Frustrating spins 3/2 on a doubly bridged pair of triangles

All 6 sites have spin s = 3/2. H = Σ J Sᵢ·Sⱼ over 8 bonds:
J = 4 on 1–2, 1–3, 4–6, 5–6
J = −1 on 2–5, 3–4
J = x on 2–3, 4–5
As x rises from 0, bound the first point x* at which the ground state's total spin changes.

Bounds are rounded outwards (lower ones down, upper ones up), and the intercepts and slopes of the states' lines are rounded up. Percentages come from the printed bounds.

Write H = A + xB. For x ≤ 0, Lieb–Mattis applies to the sublattices {1,6} and {2,3,4,5}, of spins 2×3/2 = 3 and 4×3/2 = 6, so S = 3. Let E be the lowest energy with S = 3, and F that of the other 9 sectors. Certified diagonalization (<0.1 s) gives, at x = 0:
S | multiplets | energy ≥ | slope ⟨B⟩ ≤
0 | 34 | −43.502 | 4.333
1 | 90 | −44.860 | 4.389
2 | 120 | −47.470 | 4.491
3 | 120 | −51.264 | 4.500
4 | 96 | −41.850 | 4.500
5 | 64 | −31.393 | 4.500
6 | 35 | −18.127 | 4.500
The 3 sectors left out have energy ≥ −3.807.

Split B into solvable pieces:
  S₂·S₃ ≥ −(3/2)×(3/2 + 1) = −3.75; likewise S₄·S₅
So B ≥ −2×3.75 = −7.5. By Weyl, F ≥ −47.47 − 7.5x while E's state at x = 0 gives E ≤ −51.263 + 4.5x, so x* ≥ 3.793/12 ≥ 0.316.

E and F are concave, so they lie above their chords and below their states' lines ⟨A⟩ + x⟨B⟩. The spin holds while one of E's lines is under F's chords, and has changed once one of F's lines is under E's chords. A coarse scan first finds the spin changed at x = 3, so start there.
x = 3: E ≥ −37.766 with line −51.258 + 4.498x, and F ≥ −42.313 (S = 1) with line −38.212 − 1.366x.
  −51.263 + 4.5x minus F's chord is −3.793 at 0 and 4.55 at 3, so x* ≥ 3×3.793/8.343 ≥ 1.36.
  −38.212 − 1.366x minus E's chord is 13.052 at 0 and −4.544 at 3, so x* ≤ 3×13.052/17.596 ≤ 2.23.
x = 2: E ≥ −42.265 with line −51.262 + 4.5x, and F ≥ −41.963 (S = 2) with line −44.954 + 1.497x.
  [0, 2] is safe: at worst, at 2, −42.263 < −41.963.
  −51.263 + 4.5x minus F's chord is −0.3 at 2 and 4.55 at 3, so x* ≥ 2 + 1×0.3/4.85 ≥ 2.061.
  −44.954 + 1.497x minus E's chord is 0.305 at 2 and −2.697 at 3, so x* ≤ 2 + 1×0.305/3.002 ≤ 2.102.
x = 2.12: E ≥ −41.725 with line −51.262 + 4.499x, and F ≥ −41.783 (S = 2) with line −44.954 + 1.496x.
  −51.262 + 4.499x minus F's chord is −0.301 at 2 and 0.05888 at 2.12, so x* ≥ 2 + 0.12×0.301/0.35988 ≥ 2.1003.
  −44.954 + 1.496x minus E's chord is 0.303 at 2 and −0.05748 at 2.12, so x* ≤ 2 + 0.12×0.303/0.36048 ≤ 2.1009.

So 2.1003 ≤ x* ≤ 2.1009. The width is 0.029% of the lower end, and Weyl's bound reached 15% of that end. To first order in x, S = 0 would cross at (−43.502 + 51.264)/(4.5 − 4.333) ≈ 46.5. Classical spins start to cant near 2.00. Further diagonalization finds a ground state with S = 2 at x = 2.11; S = 1 at x = 3 and 5; S = 0 at x = 10.